A quantum dot of five unit cubes in two layers

Layer 1:
A B
C ·

Layer 2:
· ·
D E

Layers are stacked along z, with x to the right and y up the page. Bound the lowest eigenvalue λ of the continuum −∇² in the union of A to E, with ψ = 0 on its surface. Is the seven-point finite-difference eigenvalue a bound here?

Bounds are rounded outwards (lower ones down, upper ones up). Gaps come from the printed bounds.

Enlarging the dot lowers λ, so the enclosing 2×2×2 box gives λ ≥ π²(1/4 + 1/4 + 1/4) ≥ 7.402. The ball of the same volume 5, with a radius just under 1.0608, lies lower too (Faber–Krahn), so λ ≥ π²/1.0608² ≥ 8.770. Along a wall-to-wall chord of length ℓ, the kinetic energy is at least π²/ℓ² per unit probability. Summed over the axis-parallel chords through a point, 1/ℓ² is 1/4 + 1/4 + 1 = 3/2 in A, C and D; 1/4 + 1 + 1 = 9/4 in B and E. So λ ≥ 3π²/2 ≥ 14.80.

A plane section, which costs at least its own lowest level (certified separately), can replace two of the chords. Each cube then pays for its section and for the chord normal to it.

normal | sections and their lower bounds | a cheapest cube | λ ≥
x | ACD 9.58; B, E 19.73 | A: 9.58 + π²/4 | 12.04
y | CDE 9.58; AB 12.33 | C: 9.58 + π²/4 | 12.04
z | ABC 9.58; DE 12.33 | C: 9.58 + π²/4 | 12.04

The inscribed 2×1×1 box AB gives λ ≤ 9π²/4 ≤ 22.21. A better trial state mixes the normalized ground states of four boxes, each extended by zero: u₁ on AB (2×1×1, level 22.21), u₂ on AC (1×2×1, level 22.21), u₃ on CD (1×1×2, level 22.21) and u₄ on DE (2×1×1, level 22.21). Where they overlap, (∫uᵢuⱼ, ∫∇uᵢ·∇uⱼ) is (0.360, 5.34) for u₁u₂, u₂u₃ and u₃u₄. These are rounded to the safe side, and ψ = 3u₁ + 5u₂ + 5u₃ + 3u₄ has ∫ψ² ≥ 107.6 and ∫|∇ψ|² ≤ 2097.68, so λ ≤ 19.50.

Hersch's method gives each shared face its own number p, and adds p∫ψ² over that face to the energy on one side and −p∫ψ² on the other, which changes nothing in total. Each cube then separates into intervals with these Robin coefficients at their ends (∞ at walls), and λ is at least the lowest cube's level. The table gives each interval's two coefficients and its ground state, with rounded constants and coordinates measured within the cube, and adds up the exact levels, each rounded down.

cube | x ends: ground state | y | z | level ≥
A | (∞, 1.9): sin(2.27x) | (−0.5, ∞): sin(1.17(1−y)) | (∞, ∞): sin(πz) | 5.14 + 1.35 + 9.86 = 16.35
B | (−1.9, ∞): sinh(1.80(1−x)) | (∞, ∞): sin(πy) | (∞, ∞): sin(πz) | −3.24 + 9.86 + 9.86 = 16.48
C | (∞, ∞): sin(πx) | (∞, 0.5): sin(1.84y) | (∞, 0.5): sin(1.84z) | 9.86 + 3.37 + 3.37 = 16.60
D | (∞, 1.9): sin(2.27x) | (∞, ∞): sin(πy) | (−0.5, ∞): sin(1.17(1−z)) | 5.14 + 9.86 + 1.35 = 16.35
E | (−1.9, ∞): sinh(1.80(1−x)) | (∞, ∞): sin(πy) | (∞, ∞): sin(πz) | −3.24 + 9.86 + 9.86 = 16.48

Hence λ ≥ 16.35, set by A and D, which beats the planes' 12.04. Subdividing tightens this. Each row below uses the optimal p on its grid for the lower bound, and Rayleigh–Ritz with piecewise triquadratic functions for the upper one. Graded parts grow as 1:3:5 from both ends.

parts per side | numbers p | functions | lower | upper | gap/upper | time
1 | 4 | 9 | 16.47 | 18.49 | 11% | 6 ms
2 equal | 76 | 171 | 16.97 | 18.19 | 6.7% | 20 ms
4 equal | 784 | 1911 | 17.50 | 18.04 | 3.0% | 90 ms
4 graded | 784 | 1911 | 17.63 | 18.02 | 2.2% | 90 ms
6 graded | 2844 | 7139 | 17.79 | 17.99 | 1.1% | 0.5 s

On a box, the seven-point Laplacian always underestimates λ. On this region it gives, in floating point:

spacing | inner points | eigenvalue | verdict
1/2 | 9 | 16.39 | too low
1/3 | 56 | 17.50 | too low
1/4 | 171 | 17.83 | inside the enclosure
1/6 | 725 | 18.00 | too high
1/8 | 1911 | 18.03 | too high
1/12 | 7139 | 18.03 | too high

It errs on both sides, so it is no bound of either kind.